Adsorption–desorption dynamics of a lattice gas with excluded distances

Each site of an infinite chain is empty (0) or holds a particle (1). There may be no pair of particles at distance 3. A configuration's weight has a factor 1/2 for each pair of particles at distance 2. A particle leaves at rate 1, and an empty site fills at the rate new weight/old weight. Bound the generator's gap Δ in equilibrium.

All bounds are rounded outwards (lower ones down, upper ones up). The percentage width comes from the printed bounds, as does the percentage after “at least”, which is rounded down.

Minus the generator is H = Σhᵢ, where hᵢ flips site i (the dot), and is a projector times the sum g of its two rates:
context | 0 → 1 | 1 → 0 | g
000·000 000·100 001·000 001·100 | 1 | 1 | 2
000·010 000·110 010·000 011·000 | 1/2 | 1 | 3/2
010·010 | 1/4 | 1 | 5/4
Elsewhere its value is forced.
The moves connect all fillings of 4 or more sites, so only constants are invariant.

Path coupling gives Δ ≥ κ if a one-site difference between two copies always heals faster, by κ, than it spreads. It spreads to a neighbour at the difference of that neighbour's two flip rates. The worst contexts, one for each net rate:
context | healing rate | spreading rates at offsets −3,−2,−1,1,2,3 | net
000000·000101 | 2 | 1, 1/2, 0, 0, 1/4, 0 | 1/4
000000·000001 | 2 | 1, 1/2, 0, 0, 1/2, 0 | 0
001000·000100 | 2 | 1, 1/4, 0, 0, 1/4, 1 | −1/2
000000·000100 | 2 | 1, 1/2, 0, 0, 1/4, 1 | −3/4
000000·000000 | 2 | 1, 1/2, 0, 0, 1/2, 1 | −1
So it fails.

On 2 free sites (in parentheses) between fixed ones, the nonzero blocks of H are
000(00,01,10,11)000: [[2,−1,−1,0], [−1,2,0,−1], [−1,0,2,−1], [0,−1,−1,2]], eigenvalues 0, 2 (×2), 4
000(00,10)001 (and 3 more with this spectrum): [[1,−1], [−1,1]], eigenvalues 0, 2
000(00,01)010 (and 9 more with this spectrum): [[1,−1], [−2,2]]/2, eigenvalues 0, 3/2
000(00,01,10,11)100 (and 1 more with this spectrum): [[3,−2,−1,0], [−2,3,0,−1], [−2,0,4,−2], [0,−2,−2,4]]/2, eigenvalues 0, 3/2, 2, 7/2
001(00,01)010 (and 3 more with this spectrum): [[1,−1], [−4,4]]/4, eigenvalues 0, 5/4

On 3 free sites, the slowest blocks of H are
000(000,001,010,011,100,101,110,111)000: [[6,−2,−2,0,−2,0,0,0], [−2,5,0,−2,0,−1,0,0], [−2,0,6,−2,0,0,−2,0], [0,−2,−2,5,0,0,0,−1], [−2,0,0,0,5,−1,−2,0], [0,−2,0,0,−2,6,0,−2], [0,0,−2,0,−2,0,5,−1], [0,0,0,−2,0,−2,−2,6]]/2, eigenvalues 0, 3/2, 2 (×2), 7/2 (×2), 4, …
000(000,001,100,101)010 (and 1 more with this spectrum): [[6,−2,−4,0], [−4,6,0,−2], [−4,0,5,−1], [0,−4,−4,8]]/4, characteristic polynomial x(16x³ − 100x² + 196x − 121), eigenvalues 0, 1.30, 1.91, 3.03
000(000,001,010,011)100 (and 3 more with this spectrum): [[3,−2,−1,0], [−2,3,0,−1], [−2,0,4,−2], [0,−2,−2,4]]/2, eigenvalues 0, 3/2, 2, 7/2
001(000,010)100 (and 3 more with this spectrum): [[1,−1], [−4,4]]/4, eigenvalues 0, 5/4
010(000,001,100,101)010: [[4,−2,−2,0], [−4,5,0,−1], [−4,0,5,−1], [0,−4,−4,8]]/4, characteristic polynomial x(4x − 5)(4x² − 17x + 17), eigenvalues 0, 5/4, (17 − √17)/8, (17 + √17)/8

The transfer matrix on 000, 001, 010, 011, 100, 101, 110, 111 is [[2,2,0,0,0,0,0,0], [0,0,2,2,0,0,0,0], [0,0,0,0,2,1,0,0], [0,0,0,0,0,0,2,1], [2,0,0,0,0,0,0,0], [0,0,2,0,0,0,0,0], [0,0,0,0,2,0,0,0], [0,0,0,0,0,0,2,0]]/2. From 4x⁸ − 4x⁷ − 2x⁶ + 2x⁵ − 4x⁴ − 4x³ − 2x² + 2x + 1 = 0 its top eigenvalue is 1.558, with left vector (1, 0.6420, 0.5191, 0.4121, 0.5577, 0.1666, 0.3495, 0.1323) and right (1, 0.5577, 0.5191, 0.3495, 0.6420, 0.3333, 0.4121, 0.2646). Unrounded, these give P(0000) = 0.27155, P(0001) = 0.15143, P(0010) = 0.09050, P(0011) = 0.06093, P(0100) = 0.09050, P(0101) = 0.02349, P(0110) = 0.04613, P(0111) = 0.01481, P(1000) = 0.15143, P(1010) = 0.02349, P(1100) = 0.06093, P(1110) = 0.01481.

Upper bounds. A test function Σₓe^(ikx)uₓ gives Δ ≤ f/S, its Dirichlet form over its variance, per site. Below, [w] is 1 where the string w occurs and 0 elsewhere. For u = [0] at k = π/3, f sums probability × rate × |change|² over one direction of each move that contributes: (1→0) 0.251 × 1 × 1. S is the Fourier sum of the covariances at all distances, and both come from unrounded values. The best few distinct bounds from each length of string, with k the best multiple of π/2 or π/3 for each u:
u | mean | covariance at distance 0, 1, … | k | S | f | Δ ≤
[0] | 0.749 | 0.188, 0.0129, −0.0245 | π/3 | 0.446 | 0.251 | 0.563
[00] | 0.574 | 0.244, 0.0930, −0.0584 | π/3 | 0.748 | 0.464 | 0.621
[01] | 0.175 | 0.144, −0.0306, −0.00711 | π/3 | 0.2121 | 0.1897 | 0.895
[000] | 0.423 | 0.244, 0.0926, −0.00458 | π/3 | 0.632 | 0.526 | 0.833
[001] | 0.151 | 0.129, −0.0229, −0.0229 | π/3 | 0.2092 | 0.1936 | 0.926
[0001] | 0.151 | 0.129, −0.0229, −0.0229, −0.0229 | π/3 | 0.2092 | 0.1936 | 0.926
Optimizing u on 4, 5, 6, 7, 9 sites (4, 6, 9, 18, 50 parameters, 0.09 s) gives Δ ≤ 0.538, 0.538, 0.530, 0.513, 0.513 at k = 17π/48.

Lower bounds. Let εₘ be the least nonzero level of m consecutive terms with the worst fixed boundary. Terms more than 3 apart commute, so their products are ≥ 0, and ‖h‖ ≤ 2. Squaring the block and adding its translates, as Knabe did, then gives Δ ≥ (mεₘ − 3² × 2)/(m − 3), which no length below makes positive. More flexibly, a semidefinite program makes Σᵢⱼhᵢhⱼ/(m − |i − j|) − γΣhᵢ/m + Y⊗1 − 1⊗Y ≥ 0 on the block, where Y acts on the excited states of m − 1 terms, within each class of strings that they connect. Over all translates Y cancels and only distant products are missing, so H² ≥ γH and Δ ≥ γ.
m | largest matrix | εₘ ≥ | that boundary | unknowns in Y | γ | seconds
4 | 12 | 0.9523 | 000…000 | 109 | 0.0222 | 0.3
5 | 18 | 0.9104 | 000…000 | 341 | 0.0360 | 0.4
6 | 27 | 0.8202 | 000…000 | 974 | 0.145 | 0.8
7 | 45 | 0.7575 | 000…000 | 2660 | 0.456 | 5
8 | 75 | 0.7458 | 001…100 | 7198 | 0.461 | 61
9 | 125 | 0.7003 | 000…010 | – | not run | 0.2

What mattered at m = 6. Each version of that inequality is limited by a worst block state (uncertified), whose products at distance 0, 1, … add up to about the best γ, in units of its energy. With Y = 0 it has 24, <1, 26, 26, <1, 24% of its energy on successive terms, whereas Y forces equal shares.
version | % of its energy in the leading contexts | products by distance | γ
Y = 0 | 000·000: 40, 000·100: 13, 001·000: 13, 000·010: 9, the rest: 25 | 1.831, 0.045, −0.377, −1.560, 0.0004, 0.020 | none
no products beyond distance 3 | 000·000: 31, 000·100: 14, 001·000: 14, 000·010: 11, the rest: 30 | 1.7959, 0.0220, −0.2549, −1.4981 | 0.0649
full | 000·000: 33, 000·100: 15, 001·000: 15, 000·010: 10, the rest: 27 | 1.819, 0.016, −0.207, −1.512, 0.0003, 0.028 | 0.145

So 0.461 ≤ Δ ≤ 0.513, a width of 10% of the upper bound. The level ε₉ exceeds Δ by at least 36%.